Exactly solvable pieces for the spin-1/2 Heisenberg model on the J₁–J₂ triangular lattice, J = (1, −1)

Spins 1/2 sit on the infinite J₁–J₂ triangular lattice. Its 2D cell has one site (A), and A(1,0) is A shifted by (1,0) cells. Each cell's six bonds form two symmetry classes:
class 1, J₁ = 1: A–A(1,0), A–A(0,1), A–A(1,−1) (first neighbours, making a connected net)
class 2, J₂ = −1: A–A(1,1), A–A(2,−1), A–A(1,−2) (second neighbours, making separate nets)
H = Σ J Sᵢ·Sⱼ counts each bond once, with ħ = 1. Bound the ground-state energy per site, e.

Decimal bounds are rounded outwards (lower ones down, upper ones up). Gaps and percentages come from the printed numbers.

Let cₖ be the mean of ⟨S·S⟩ over class k. The classes have 3 and 3 bonds per site, so e = 3c₁ − 3c₂. An operator inequality on a small piece, averaged over its symmetry copies, constrains c₁ and c₂ in any state. Minimizing e under such constraints gives a lower bound. A piece's sites are numbered as listed, and a sum of spins shares its letter with its quantum number.

Single bonds allow −3/4 ≤ c₁, c₂ ≤ 1/4, so e ≥ −3, with the optimum c = (−3/4, 1/4).

Stars.
(a) On the six-arm star {A, A(1,0), A(−1,0), A(0,1), A(0,−1), A(1,−1), A(−1,1)}, K = S₂+…+S₇ and T = S₁+K give S₁·K = (1/2)T(T+1) − (1/2)K(K+1) − 3/8, with minimum −2 at (K, T) = (3, 5/2) (next −3/2 at (2, 3/2), then −1 at (1, 1/2)). Its six bonds of class 1 give 6c₁ ≥ −2, which the last optimum's −9/2 violates.
By c₂ ≤ 1/4 and (a), e = 3(−c₂) + (1/2)(6c₁) ≥ −3/4 − 1 = −7/4, now at c = (−1/3, 1/4).

Simplices.
(b) On the triangle {A, A(1,0), A(0,1)}, T = S₁+S₂+S₃ gives S₁·S₂ + S₁·S₃ + S₂·S₃ = (1/2)T(T+1) − 9/8, with minimum −3/4 at T = 1/2 (next 3/4 at 3/2). Its three bonds of class 1 give 3c₁ ≥ −3/4, which the last optimum's −1 violates.
By c₂ ≤ 1/4 and (b), e = 3(−c₂) + (3c₁) ≥ −3/4 − 3/4 = −3/2, now at c = (−1/4, 1/4).

Complete multipartite pieces.
(c) On the triangular bipyramid {A, A(0,1), A(−1,1), A(1,0), A(−1,0)}, K = S₄+S₅ and T = S₁+S₂+S₃+K give S₁·S₂ + S₁·S₃ + S₁·K + S₂·S₃ + S₂·K + S₃·K = (1/2)T(T+1) − (1/2)K(K+1) − 9/8, with minimum −7/4 at (K, T) = (1, 1/2) (next −3/4 at (0, 1/2), then −1/4 at (1, 3/2)). Its bonds 1–2, 1–3, 1–4, 1–5, 2–3, 2–4, 3–5 (class 1) and 2–5, 3–4 (class 2) give 7c₁ + 2c₂ ≥ −7/4, which the last optimum's −5/4 satisfies.
They gain nothing, as c = (−1/4, 1/4) still satisfies all 10 inequalities kept for these pieces. The others aren't listed here.

Pieces with weighted inner bonds.
(d) On the three-triangle windmill {A, A(1,0), A(0,1), A(−1,0), A(−1,1), A(0,−1), A(1,−1)}, K = S₂+S₃, L = S₄+S₅, M = S₆+S₇, N = K+L+M and T = S₁+N give 2S₁·N + S₆·S₇ + S₄·S₅ + S₂·S₃ = T(T+1) − N(N+1) + (1/2)M(M+1) + (1/2)L(L+1) + (1/2)K(K+1) − 3, with minimum −13/4 at (K, L, M, N, T) = (0, 0, 1, 1, 1/2), (0, 1, 1, 2, 3/2) and (1, 1, 1, 3, 5/2) (next −9/4), up to swapping like groups of sites. Its nine bonds of class 1, counted with their weights, give 15c₁ ≥ −13/4, which the last optimum's −15/4 violates.
By c₂ ≤ 1/4 and (d), e = 3(−c₂) + (1/5)(15c₁) ≥ −3/4 − 13/20 = −7/5, now at c = (−13/60, 1/4).

Trial states give upper bounds.
Point the spins in a plane, and turn them by 120° and 240° per cell along the two axes. Then c₁ = (1/4)cos 120° and c₂ = (1/4)cos 0°, so e ≤ −9/8 = −1.125.

Each row keeps the pieces above it, except in the last column. Gaps run from the exact fractions above to the −9/8 of the coplanar state, relative to its magnitude.
pieces added | inequalities kept for these pieces (the strongest for each left side) | e ≥ | gap | e ≥ from these and single bonds
single bonds | 4 | −3.0000 | 167% | −3.0000
stars | 7 | −1.7500 | 56% | −1.7500
simplices | 5 | −1.5000 | 33% | −1.5000
complete multipartite pieces | 10 | −1.5000 | 33% | −1.7143
pieces with weighted inner bonds | 158 | −1.4000 | 24% | −1.4000
The last column also rests on:
  for complete multipartite pieces, e = (27/7)(−c₂) + (3/7)(7c₁ + 2c₂) ≥ −27/28 − 3/4 = −12/7
Of the inequalities kept in all rows together, 176 aren't printed above, as no bound in the table needs them.

So −1.4000 ≤ e ≤ −1.1250. The coplanar state, with c = (−1/8, 1/4), leaves slack 0 in c₂ ≤ 1/4 and 11/8 in (d). Multiplied by 3 and 1/5, that is 0% and 100% of the gap of 11/40. With e ≤ −9/8, the inequalities above force −0.217 ≤ c₁ ≤ −0.125; c₂ ≥ 0.158.